Bosons with frustrated hopping on the anisotropic triangular lattice at fixed chemical potential: moment bootstrap

Each site of the infinite anisotropic triangular lattice (parallel chains, joined by zigzag bonds) holds any number of bosons, n = b†b. A site has 2 chain bonds and 4 zigzag bonds.
H = Σ_chain (b_i†b_j + h.c.) + 3 Σ_zigzag (b_i†b_j + h.c.) + 10 Σ n_i(n_i − 1) − 13 Σ n_i.
Bound e, the lowest energy per site over all particle numbers.

Bounds and proved ranges are rounded outwards (lower ends down, upper ends up). Gaps come from the rounded bounds.

For a first lower bound, dropping (b_i + b_j)†(b_i + b_j) ≥ 0 from every bond leaves 10n(n − 1) − 27n on each site. For n = 0, 1, 2, … this convex function starts 0, −27, −34, −21, 12, so e ≥ −34.

Trial states give the upper bounds −18.86 from a mean-field product with ⟨n⟩ = 1.47 and |⟨b⟩| = 1.09; −19.08 from a product of clusters of 4 sites.

The bootstrap works with the moments of a large periodic lattice's ground state, which stays a ground state when averaged over the space group, complex conjugation and the global phase. Let 1 be a neighbour of site 0 across a chain bond and 2 be a neighbour across a zigzag bond, and average over the choices. Then
e = −13⟨n⟩ + 10⟨b†²b²⟩ + 2⟨b₀†b₁⟩ + 12⟨b₀†b₂⟩.
Minimizing this under constraints that the ground state obeys gives a lower bound. For any operators O, the matrix ⟨O†O′⟩ is positive (positivity), and ⟨[H, O]⟩ = 0 (stationarity). As no O can lower the energy, the matrix G(O, O′) = ½⟨O†[H, O′] + O′†[H, O]⟩ is positive too (stability). For example,
G(b, b) = 13⟨n⟩ − 20⟨b†²b²⟩ − 2⟨b₀†b₁⟩ − 12⟨b₀†b₂⟩
G(b†, b†) = −13 + 27⟨n⟩ + 20⟨b†²b²⟩ + 2⟨b₀†b₁⟩ + 12⟨b₀†b₂⟩
G(n, n) = −2⟨b₀†b₁⟩ − 12⟨b₀†b₂⟩
G(b², b²) = 6⟨b†²b²⟩ − 40⟨b†³b³⟩ − 4⟨b₀†²b₀b₁⟩ − 24⟨b₀†²b₀b₂⟩
G(b†b², b†b²) = −7⟨b†²b²⟩ − 47⟨b†³b³⟩ − 20⟨b†⁴b⁴⟩ − 4⟨b₀†²b₀b₁⟩ − 24⟨b₀†²b₀b₂⟩ − 2⟨b₀†³b₀²b₁⟩ − 12⟨b₀†³b₀²b₂⟩
G(b†², b†²) = −12 + 216⟨n⟩ + 234⟨b†²b²⟩ + 40⟨b†³b³⟩ + 8⟨b₀†b₁⟩ + 48⟨b₀†b₂⟩ + 4⟨b₀†²b₀b₁⟩ + 24⟨b₀†²b₀b₂⟩
G(b, b†b²) = −7⟨b†²b²⟩ − 20⟨b†³b³⟩ − 2⟨b₀†²b₀b₁⟩ − 12⟨b₀†²b₀b₂⟩

The first rung is positivity for the operators 1, b₀², b₀³, and b, b† and n on site 0 and its 6 neighbours. Later rungs add stationarity and stability, which grow with the moments in use, and these groups of operators with their adjoints (not counting any that the first rung has):
hops (12 operators): b_i†b_j, n_j on bonds at site 0
far (24 operators): b within two steps
cubics (62 operators): b_i, n_i b_i, n_i b_j, b_i†b_j² on the hops' bonds
pairs (25 operators): b_i², b_i b_j there
quartics (37 operators): b_i†²b_i², b_i†²b_i b_j, n_i n_j there
integers: ⟨O†(n₀ − m)(n₀ − m − 1)O′⟩ is positive, for m = 0…3 and O of degree 2 or less
Each dual certificate is checked in interval arithmetic. Its residual is controlled by a priori bounds ⟨b†ᵏbᵏ⟩ ≤ 2.4, 3.2, 3.5, 4.1, … for k = 1, 2, …, which follow from G(bᵏ, bᵏ) ≥ 0.

Each row keeps the earlier constraints. Where there was a choice, the first column shows the gap that each candidate would leave, and the best was taken. Gaps to −19.08 are relative to the size of the best trial state's hopping energy, which is 11.9.
gap if added | added | moments | largest matrix | e ≥ | gap | seconds (other candidates excluded)
– | first rung | 15 | 8 | −27.23 | 68% | 0.03
– | stationarity and stability | 26 | 8 | −27.23 | 68% | 0.03
hops 16%, far 68%, cubics 21%, pairs 68%, quartics 46%, integers 58% | hops | 154 | 20 | −20.94 | 16% | 0.1
far 16%, cubics 11%, pairs 13%, quartics 8.7%, integers 16% | quartics | 409 | 57 | −20.12 | 8.7% | 0.6
far 8.7%, cubics 8.1%, pairs 8.7%, integers 8.4% | cubics | 1050 | 57 | −20.04 | 8.1% | 2
far 6.8%, pairs 8.1%, integers 7.9% | far | 1371 | 57 | −19.89 | 6.8% | 6
pairs 6.8%, integers 6.6% | integers | 1371 | 57 | −19.87 | 6.6% | 6
– | pairs | 1371 | 57 | −19.86 | 6.6% | 7
The last rung has 133 stationarity equations. Its gap is 13% without stability, 11%* without quartics, 9.3% without hops, 8.4% without cubics, 7.8% without far, 6.8% without integers, 6.7% without stationarity and still 6.6% without pairs. An asterisk means that the solver stalled short of the optimum, and the entry is the best that was certified with those constraints or some of them.

Some optimal moments of the first and last rungs follow. They are uncertified, and quantities at an optimum use their unrounded values. Extremizing a moment on the last rung, with the energy held below the best trial state's, proves a range for it. A dash marks a first-rung moment that isn't in e, or a range that wasn't calculated.
moment | first rung | last rung | proved range
⟨n⟩ | 1.65 | 1.49 | 1.32 to 1.63
⟨b†²b²⟩ | 1.07 | 1.18 | 0.81 to 1.48
⟨b₀†b₁⟩ | 1.65 | 1.08 | 0.20 to 1.27
⟨b₀†b₂⟩ | −1.650 | −1.204 | –
⟨n₀n₁⟩ | – | 2.212 | –
⟨b†³b³⟩ | – | 0.369 | –
At the last optimum, G(b, b†b²)² ≤ G(b, b) G(b†b², b†b²) reads 2.08² ≤ 8.06 × 6.13. The density is strictly between 1 and 2, which excludes a Mott insulator of integer filling. In all, −19.86 ≤ e ≤ −19.08. Fitted to the last rung's moments, the operator A ≈ b₀ + 0.92n₀b₀ + 0.15 Σ_chain b_j + 0.55 Σ_zigzag b_j − 0.0087n₀ Σ_chain b_j − 0.083n₀ Σ_zigzag b_j − 0.018 Σ_chain n_j b_j + 0.12 Σ_zigzag n_j b_j has ⟨A†A⟩ = 0.0045 before rounding, against 1.5 for its first term alone, so its square is a nearly tight constraint.

With stationarity, stability, hops, quartics and cubics added, at other chemical potentials:
coefficient of Σ n | e ≥ | trial state's e | ⟨n⟩
−3 | −7.73 | −6.97 | 0.75 to 1.14
−8 | −13.23 | −12.38 | 1.00 to 1.40
−18 | −28.14 | −27.10 | 1.53 to 1.91
−23 | −37.54 | −36.43 | 1.79 to 2.17